Cutting planes from counting electrons and coupling spins: the valence electrons of SH²⁺ at 1.27 Å

SH²⁺, with its nuclei 1.27 Å apart along z. We keep 5 electrons in 5 localized ROHF/cc-pVTZ orbitals of the doublet, and freeze the other 10. Filled in the mean field: 1 = s(S), 2 = σ(S–H). Half filled: 3 = px(S). Empty: 4 = σ*(S–H), 5 = py(S).

H = Σ h_pq E_pq + ½ Σ (pq|rs)(E_pq E_rs − δ_qr E_ps), where E_pq = a_p†a_q + b_p†b_q, and a and b annihilate up and down electrons. Our bounds are for this finite model, defined by these rounded integrals, with h_pq = h_qp, (pq|rs) = (qp|rs) = (rs|pq) and all others zero. All energies are in millihartree.
h11 = −3356, h22 = −3429, h33 = −3034, h44 = −2391, h55 = −2892, h12 = −239, h14 = −84, h24 = −190
(11|11) = 613, (11|22) = 399, (11|33) = 515, (11|44) = 377, (11|55) = 483, (22|22) = 705, (22|33) = 461, (22|44) = 573, (22|55) = 426, (33|33) = 543, (33|44) = 398, (33|55) = 450, (44|44) = 563, (44|55) = 373, (55|55) = 476
(12|12) = 17, (13|13) = 100, (14|14) = 39, (15|15) = 92, (23|23) = 36, (24|24) = 124, (25|25) = 29, (34|34) = 21, (35|35) = 28, (45|45) = 17
(11|12) = −13, (11|14) = −39, (11|24) = 88, (22|12) = 36, (22|14) = 66, (22|24) = −27, (33|12) = 22, (33|14) = 17, (33|24) = 75, (44|12) = 10, (44|14) = 45, (44|24) = −81, (55|12) = 17, (55|14) = 11, (55|24) = 66
(12|14) = 22, (12|24) = 15, (13|23) = 31, (13|34) = 24, (14|24) = −15, (15|25) = 24, (15|45) = 17, (23|34) = 24, (25|45) = 19

How far can a lower bound on the energy E of the lowest doublet be raised by linear inequalities that can be derived by hand, with no new matrix conditions? The variational 2-RDM (two-electron reduced density matrix) lower bound, or bootstrap, is a semidefinite program. Its unknowns are the one- and two-body moments (expectation values), and it minimizes ⟨H⟩ under conditions that the true state meets. The moments that it finds, the minimizer, need not be those of any state. They can be taken real, and averaged over spin rotations and the changes of orbitals' signs that leave H unchanged. For an open shell, averaging over rotations makes the program smaller but the bound weaker. We start with the sum rules ⟨N⟩ = 5, ⟨E_pq N⟩ = 5⟨E_pq⟩ and ⟨S²⟩ = ¾, and with ⟨O†O⟩ ≥ 0 for every O that removes two electrons (the P condition), adds two (Q) or moves one (G). At each step we try several further conditions, and keep the cheapest that gains at least two thirds as much as the best.

For orbital 1, say, n1 = E11, m1 = 2 − n1, q1 = n1 − 1, S1 is its spin, and z1, s1 and d1 project on zero, single and double occupation. A configuration lists the number of electrons in each orbital. The upper bound comes from a trial state, here the lowest doublet eigenvector, at −11931.698. Its main configurations, with their weights rounded down, are 22100 97.7%, 02102 1.2%, 20120 0.59%, 21110 0.12%, 11120 0.08%, 20102 0.07%. Numbers are computed in floating point unless they are called proved. Proved bounds are rounded outwards. Unproved energies and gains can be off by 1 in their last digit, as we round them so that they add up. Working uses the printed numbers, an expectation value given without working uses the unrounded moments, and a 0 may be a small number rounded.

Step 1. P, Q and G give −11939.321, which leaves a gap of 7.623. We show a few of the moments, rounded, in units of 10⁻⁴. We mostly pick ones that differ a lot from the trial state's, or that a test below depends on.
moment | meaning | trial state | minimizer
d4 | σ*(S–H) doubly occupied | 73 | 99
m1m2 | holes in s(S) times holes in σ(S–H) | 13 | 220
S1·S2 | spin correlation of s(S) and σ(S–H) | −6 | −1
S3·S4 | spin correlation of px(S) and σ*(S–H) | −9 | −68
S3·S5 | spin correlation of px(S) and py(S) | 0 | 92
E41 | an electron from s(S) to σ*(S–H) | 127 | 53
E51² | a pair from s(S) to py(S) | −2216 | −2543
Against the trial state, the minimizer changes the terms of H that move no electrons by +6.83. Among the others, it saves most on moving an electron from s(S) to σ*(S–H) (−5.07), then a pair from s(S) to py(S) (−3.01), then a pair from σ(S–H) to σ*(S–H) (−2.71).

To find the numbered tests, we scan thousands of simple inequalities at the minimizer, and pick a few that it breaks, favouring short ones with a large estimated gain.

(1) An odd number of electrons in px(S) leaves a net spin. With Y = q3 and T = S3 + 2 S4, Y + 2Tz is odd, so its square is at least 1, and averaging over rotations gives 3Y² + 4T² ≥ 3.
⟨Y²⟩ = ⟨1 − s3⟩ = 10000 − 9971 = 29
⟨T²⟩ = ⟨¾ s3 + 3 s4 + 4 S3·S4⟩ = ¾(9971) + 3(3) + 4(−68) ≈ 7215
⟨3Y² + 4T² − 3⟩ = 3(29) + 4(7215) − 30000 = −1053, which is impossible. The trial state gives 79.

(2) While σ*(S–H) holds one electron, the other orbitals have spin 0 or 1, to make ½ in all. Then S4·S = ½(S² + S4² − (S − S4)²) is ¾ or −¼. So S4·S ≥ −¼ s4.
⟨S4·S⟩ = ⟨¾ s4 + S1·S4 + S2·S4 + S3·S4 + S4·S5⟩ = ¾(3) + (−2) + (−1) + (−68) + 2 ≈ −67
⟨¼ s4 + S4·S⟩ = ¼(3) + (−67) ≈ −66, which is impossible. The trial state gives 12.5. Mixing in 66/78.5 ≈ 84% of the trial state would repair it, so alone it can close at most that much of the gap.

(3) Let T = S2 + S5, the spin of σ(S–H) and py(S), and R = S − T. They must couple to spin ½, so T·S = ½(S² + T² − R²) is 0 if T² = 0, and otherwise has these ranges: T² = ¾, −¼ to ¾; T² = 2, −½ to 1. So T² − T·S ≥ 0.
⟨T·R⟩ = ⟨S1·S2 + S2·S3 + S2·S4 + S1·S5 + S3·S5 + S4·S5⟩ = −1 + (−23) + (−1) + 2 + 92 + 2 = 71
With T·S = T² + T·R, ⟨T² − T·S⟩ = ⟨−T·R⟩ = −71, which is impossible. The trial state gives 7.6.

A condition's cost is its number of Lagrange multipliers: one for an equation or inequality, and r(r + 1)/2 for each spin block with r rows, which makes 1000 for P, Q and G. Its gain is the rise in the bound when we add it and solve again.
condition | cost | gain
(1) alone | 1 | 0.964
(2) alone | 1 | 0.540
(3) alone | 1 | 0.224
(2) for every choice of orbitals | 5 | 0.726
(3) for every choice of orbitals | 10 | 0.587
(1) for every choice of orbitals | 20 | 1.169
We keep (1) alone, and the gap falls to 6.659.

Step 2.
moment | meaning | trial state | minimizer
z2 | σ(S–H) empty | 68 | 106
S1·S3 | spin correlation of s(S) and px(S) | −4 | 15
S2·S3 | spin correlation of σ(S–H) and px(S) | −4 | −97
S3·S5 | spin correlation of px(S) and py(S) | 0 | 93
E41 | an electron from s(S) to σ*(S–H) | 127 | 290

(4) Let T = S2 + S3, the spin of σ(S–H) and px(S), and R = S − T. They must couple to spin ½, so T·S = ½(S² + T² − R²) is 0 if T² = 0, and otherwise has these ranges: T² = ¾, −¼ to ¾; T² = 2, −½ to 1. So T² − T·S ≥ 0.
⟨T·R⟩ = ⟨S1·S2 + S2·S4 + S2·S5 + S1·S3 + S3·S4 + S3·S5⟩ = −8 + 2 + (−3) + 15 + (−7) + 93 = 92
With T·S = T² + T·R, ⟨T² − T·S⟩ = ⟨−T·R⟩ = −92, which is impossible. The trial state gives 16.7. So alone it can close at most 92/108.7 ≈ 85% of the gap.

(5) The spin of px(S) can couple to σ(S–H) only while that holds one electron, and S2·S3 is −¾ in a singlet and ¼ in a triplet. So S2·S3 ≥ −¾ s2.
⟨¾ s2 + S2·S3⟩ = ¾(10) + (−97) = −89.5, which is impossible. The trial state gives 12.4.

condition | cost | gain
(4) alone | 1 | 0.194
(5) alone | 1 | 0.197
(2) for every choice of orbitals | 5 | 0.259
(4) for every choice of orbitals | 10 | 0.209
(3) for every choice of orbitals | 10 | 0.209
(5) for every choice of orbitals | 20 | 0.205
We keep (5) alone, and the gap falls to 6.462.

Step 3.
moment | meaning | trial state | minimizer
d4 | σ*(S–H) doubly occupied | 73 | 102
n5 | electrons in py(S) | 265 | 397
m1m2 | holes in s(S) times holes in σ(S–H) | 13 | 163
S1·S3 | spin correlation of s(S) and px(S) | −4 | 24
E42² | a pair from σ(S–H) to σ*(S–H) | −1551 | −1840

(6) The spin of px(S) can couple to s(S) only while that holds one electron. So S1·S3 ≤ ¼ s1.
⟨¼ s1 − S1·S3⟩ = ¼(25) − 24 = −17.75, which is impossible. The trial state gives 7.6. So alone it can close at most 17.75/25.35 ≈ 70% of the gap.

(7) W = 2 S3·S4 + S1·S4 vanishes unless σ*(S–H) has an unpaired electron. If only orbital 3 has one too, W ≥ −3/2, and if only 1 has, W ≥ −¾. If both have, W is ¾ in the quartet and −¾ ± ½√3 in the doublets. So, rounding down, W ≥ −(13/8) s4.
⟨(13/8) s4 + 2 S3·S4 + S1·S4⟩ = (13/8)(9) + 2(−7) + (−9) ≈ −8.4, which is impossible. The trial state gives 12.5. So alone it can close at most 8.4/20.9 ≈ 40% of the gap.

condition | cost | gain
(6) alone | 1 | 0.030
(7) alone | 1 | 0.101
(6) and (7) | 2 | 0.156
(2) for every choice of orbitals | 5 | 0.062
(4) for every choice of orbitals | 10 | 0.022
(6) for every choice of orbitals | 20 | 0.038
(7) for every choice of orbitals | 60 | 0.132
We keep (6) and (7), and the gap falls to 6.306.

One more scan finds no promising inequality that differs much from the earlier tests, so we stop.

Erdahl's T1 condition is ⟨O†O + OO†⟩ ≥ 0 for any sum O of products of three annihilators. The three-body terms cancel. T2 is like T1, but for products of a creator followed by two annihilators. T2′ extends T2 by letting each of its two squares add its own single annihilators, on any of the same orbitals, to O.
These three additions cost 4, and close 17% of the gap. Leaving out each addition in turn would lose 0.000, 0.226 and 0.156. So (1) could now be dropped. For comparison, P, Q and G would leave 3.368 with all of T1 at a cost of 875, or 0.046 with all of T2′ at a cost of 10455. On top of all of T2′, our inequalities would add next to nothing.

For the member of the multiplet with Sz = S, which S₊ annihilates, instead of the average over rotations, P, Q and G alone would cost 2795 and leave an energy gap of 2.265.

For the conditions that we kept, the Lagrange multipliers write H as a constant plus terms with nonnegative expectation values (a sum-of-squares certificate, too long to print). Rounding them and the trial state, checking in exact arithmetic and rounding the result outwards proves −11938.005 ≤ E ≤ −11931.698.
Evaluating the certificate in the trial state shows where the remaining gap is, rounded so as to add up: 1.168 in P, 0.477 in Q, 4.352 in G, 0.054 in (5) and 0.255 in (6) and (7). The other condition has under 0.001.